How much frustration a ferromagnet on the stacked J₁–J₂ honeycomb lattice survives, J = (−1, J₂, −0.25)

Spins 1/2 sit on the infinite stacked J₁–J₂ honeycomb lattice (identical layers directly above each other). Its 3D cell has two sites (A1, A2), and A2(−1,0,0) is A2 shifted by (−1,0,0) cells. Each cell's eleven bonds form three symmetry classes:
class 1, J₁ = −1: A1–A2, A1–A2(−1,0,0), A1–A2(0,−1,0) (in a layer, making sheets)
class 2, J₂ > 0: A1–A1(1,0,0), A1–A1(0,1,0), A1–A1(1,−1,0), A2–A2(1,0,0), A2–A2(0,1,0), A2–A2(1,−1,0) (in a layer, making sheets)
class 3, J₃ = −0.25: A1–A1(0,0,1), A2–A2(0,0,1) (between layers, making chains)
H = Σ J Sᵢ·Sⱼ counts each bond once, with ħ = 1. Bound J₂*, the largest J₂ at which the fully polarized state is a ground state.

Bounds are rounded outwards (lower ones down, upper ones up), and a tiny safety margin can shift even round values. Gaps come from the printed bounds.

Let p₁, p₂, p₃ average the singlet projector Π = 1/4 − S·S by class. A cell's energy exceeds the polarized state's by 3p₁ − 6J₂p₂ + 0.5 p₃. Three spins obey aΠ₁₂ + bΠ₂₃ ≥ Π₁₃/(1/a + 1/b) for a, b > 0, like conductances in series. The path A1–A2–A1(1,0,0) spans a class-2 bond. Sharing each ferromagnetic coupling among that path's symmetry copies gives 1/4 to each of its two class-1 bonds. So J₂* ≥ 1/(2 × 4) = 1/8.

To test magnons of long wavelength, tilt the spins by small angles proportional to u = 0, 1 on A1, A2, growing by 0, 3 and 0 per cell along the axes. A bond's Π is then proportional to (Δu)², and by class Σ(Δu)² is 2 × 1² + 2² = 6, 4 × 3² = 36 and 0. So J₂* ≤ 6/36 = 1/6 < 0.167.

A search for compact bound states of two, three or four magnons found none that beats one magnon.

Spread the coefficients of 3p₁ − 6J₂p₂ + 0.5 p₃ over a cluster to make an operator W, perhaps with added terms whose weights cancel over equivalent places. If W ≥ 0, then summing its symmetry copies shows that no state lies below the polarized one, so J₂* ≥ J₂. Here is one of 8 clusters tried with tuned weights, the best trade-off of bound and simplicity in its size range:
I, a class-3 bond with three of its 20 neighbours: A1, A1(0,0,1), A2, A2(−1,0,0), A2(0,−1,0)
The table has the best J₂ at which a search by Newton's method certified each, to 0.001, with the number of free weights in brackets.
cluster | sites | equal weights | tuned weights | added pair terms | added four-site terms | gap relative to 0.167 | seconds
I | 5 | 0.166 | none free | none free | none free | 0.60% | <0.1

At J₂ = 0.16, number the sites of I from 1 to 5 and share out these weights evenly:
Π, class 1, total 3: 3 over 1–3, 1–4, 1–5
Π, class 2, total −0.96: −0.96 over 3–4, 3–5, 4–5
Π, class 3, total 0.5: 0.5 over 1–2
Interval Cholesky factorization proves W ≥ 0.019 outside the polarized multiplet, where it vanishes, so J₂* ≥ 0.16. The table's 0.166 comes from a separate certificate at that J₂, with equal weights.

The best lower bound is the table's entry for I with equal weights, whose certificate isn't printed. So 0.166 ≤ J₂* ≤ 0.167. The two sides are only 0.001 apart.